Weighted clusters for the SU(4) Heisenberg model on the line graph of the martini lattice, J = (1, 1, 1)

SU(4) spins, each with four colours, sit on the infinite line graph of the martini lattice (a site on each of its bonds, with two sites joined if those bonds meet). Its 2D cell has six sites (A1 to A3, B1 to B3), and A2(1,−1) is A2 shifted by (1,−1) cells. Each cell's twelve bonds form three symmetry classes:
class 1, J₁ = 1: A1–B1, A1–B2, A2–B1, A2–B3, A3–B2, A3–B3 (making hexagons)
class 2, J₂ = 1: B1–B2, B1–B3, B2–B3 (making triangles)
class 3, J₃ = 1: A1–A2(1,−1), A1–A3(0,−1), A2–A3(−1,0) (making triangles)
H = Σ J Pᵢⱼ counts each bond once. Pᵢⱼ swaps two sites' colours. Bound the ground-state energy per site, e.

Bounds are rounded outwards (lower ones down, upper ones up). Unless stated otherwise, gaps and percentages come from the printed numbers.

Let p₁, p₂, p₃ be the means of ⟨P⟩ over each class. Then e = p₁ + 0.5 p₂ + 0.5 p₃. The contents of Young diagrams with at most four rows show 2p₁ + 2p₃ ≥ −3 on a four-arm star (A1, B1, B2, A3(0,−1), A2(1,−1)) and 2p₁ + 2p₂ ≥ −3 on a four-arm star (B1, A1, A2, B2, B3). Multiplying by 0.25 and 0.25 and summing gives e ≥ −1.5000.

Any state bounds e from above. These repeat a unit along the given cell vectors, perhaps with commuting or disjoint gates on top, so that interval arithmetic can evaluate them on the infinite lattice.
optimized unit | repeated by | e ≤
six unentangled spins | (1,0) (0,1) | 10⁻⁶
three 6-site clusters | (1,1) (1,−2) | −0.8773
three 6-site clusters joined by three 2-site gates | (1,1) (1,−2) | −0.9310

For Anderson's cluster bound, spread one cell's total couplings, 6 for p₁, 3 for p₂ and 3 for p₃, over the matching terms in a cluster, to make an operator W. Averaged over its symmetry copies, ⟨W⟩ = 6e in the ground state, so e ≥ λ/6 for its lowest eigenvalue λ. The weights can be tuned, and other terms added with weights that cancel over equivalent places, since neither changes that average. These are four of 28 clusters tried with tuned weights, each the best trade-off of bound and simplicity in its size range, except III, picked as a weaker contrast:
I, a class-1 bond with four of its five neighbours: A1, B1, B2, B3, A2, A3(0,−1)
II, A1 with its four neighbours and three further sites: A1, B1, B2, B3, A3(0,−1), A2(1,−1), A2, A3
III, a class-2 bond with two of its four neighbours and four further sites: B1, B2, A2, A3, A2(1,0), A3(−1,0), A1(0,1), A1(−1,1)
IV, A1 with two of its four neighbours and seven further sites: A1, B1, B2, B3, A2, A3, A2(1,0), A3(−1,0), A1(0,1), A1(−1,1)

The table has certified lower bounds on e, with the number of free weights in brackets. The gap is from a row's best bound to the best trial state's energy, relative to 1.4310, that state's depth below the infinite-temperature energy 0.5.
cluster | sites | bonds by class | equal weights | tuned weights | added pair terms | added three-site terms | gap | seconds
I | 6 | 4+3+1 | −1.5361 | −1.4308 (5) | −1.4287 (6) | −1.4287 (11) | 35% | 0.3
II | 8 | 6+3+3 | −1.3834 | −1.2637 (4) | −1.2596 (6) | −1.2549 (12) | 23% | 0.9
III | 8 | 2+1+6 | −1.7156 | −1.6585 (2) | −1.6585 (3) | −1.6585 (4) | 51% | 0.7
IV | 10 | 6+3+6 | −1.3341 | −1.2416 (5) | −1.2388 (12) | not run | 22% | 7
On IV, tuned weights close 23% of the gap from −1.3341 and added pair terms 0.69%. The 6 sites of I beat the 8 of III by 0.2298.

Number the sites of IV from 1 to 10. Each row's terms share its weight evenly.
for | terms | equal weight | mean in a ground state of that W | tuned weight
p₁ | 1–2, 1–3 | 2 | −0.811 | 1.1
p₁ | 2–5, 3–6 | 2 | −0.229 | 2.22
p₁ | 4–5, 4–6 | 2 | −0.387 | 2.68
p₂ | 2–3 | 1 | −0.860 | 1.39
p₂ | 2–4, 3–4 | 2 | −0.834 | 1.61
p₃ | 5–8, 6–7 | 1 | −0.811 | 1.67
p₃ | 5–10, 6–9 | 1 | −0.811 | 1.67
p₃ | 7–9, 8–10 | 1 | −1.000 | −0.34
Equal weights let p₁ be −0.811 on 1–2 but −0.229 on the equivalent 2–5. Tuning gives these two terms the weights 0.55 and 1.1, and both means become −0.462 in a mixture of the tuned W's lowest states. For the Young diagrams [3,3,2,2], [3,3,3,1], [4,2,2,2], [4,3,2,1], [5,2,2,1], W's lowest levels are −7.4518, −7.4403, −7.4015, −7.3082, −7.1365, and no other sector goes below the least of them. With these rounded weights, interval Cholesky factorization proves W ≥ −7.4519, so e ≥ −1.2420. The table's −1.2416 comes from a separate certificate, with the weights tuned to seven decimals.

That optimum still tells apart operators that the lattice makes equivalent. Added terms equalize the sets (a), (b) and (c) in turn, each the best of up to four tried, using three of the seven further free weights.
set | added terms | mean just before its turn | weight
(a) | P on 1–5, 1–6 | 0.550 | 0.158
(a) | P on 5–6 | 0.479 | −0.158
(b) | P on 2–8, 3–7 | 0.162 | −0.086
(b) | P on 4–9, 4–10 | 0.231 | 0.086
(c) | P on 2–10, 3–9 | 0.166 | −0.086
(c) | P on 4–7, 4–8 | 0.234 | 0.086
The eight earlier weights are now 1.128, 2.129, 2.743, 1.062, 1.938, 1.664, 1.664, −0.328. With this rounding, W ≥ −7.4377, so e ≥ −1.2397, a gain of 0.0023. With unrounded weights, the three steps bring 41%, 34% and 25% of the gain. The table's −1.2388 comes from a separate certificate, with all twelve free weights tuned to seven decimals.

The best lower bound is the table's entry for IV with added pair terms, whose certificate isn't printed. So −1.2388 ≤ e ≤ −0.9310, which is 0.9310 to 1.2388 below the unentangled state's 0.
uncertified mean | optimum of cluster IV | best trial state | difference × coefficient in e
p₁ | −0.4610 | −0.4372 | 0.0238
p₂ | −0.8259 | −0.8880 | −0.0311
p₃ | −0.7297 | −0.0997 | 0.3150
The last column adds up to 0.3077, which differs from cluster IV's gap of 0.3078 owing to rounding.

Retuning cluster II, without added terms, at other values of J₃ gives these bounds, beside its uncertified means:
J₃ | e ≥ | p₁ | p₂ | p₃
0.25 | −1.0017 | −0.53 | −0.79 | −0.61
0.5 | −1.0835 | −0.52 | −0.78 | −0.68
0.75 | −1.1711 | −0.50 | −0.80 | −0.72
1.25 | −1.3611 | −0.46 | −0.80 | −0.80
1.5 | −1.4627 | −0.44 | −0.79 | −0.83
2 | −1.6762 | −0.41 | −0.78 | −0.88
Used as a trial state at another J₃, the original ground state has energy e + (0.5 p₃)(J₃ − 1), which can't be below that row's bound. Since e ≤ −0.9310, J₃ = 0.25 gives p₃ ≤ (−1.0017 + 0.9310)/(−0.375) ≤ 0.189.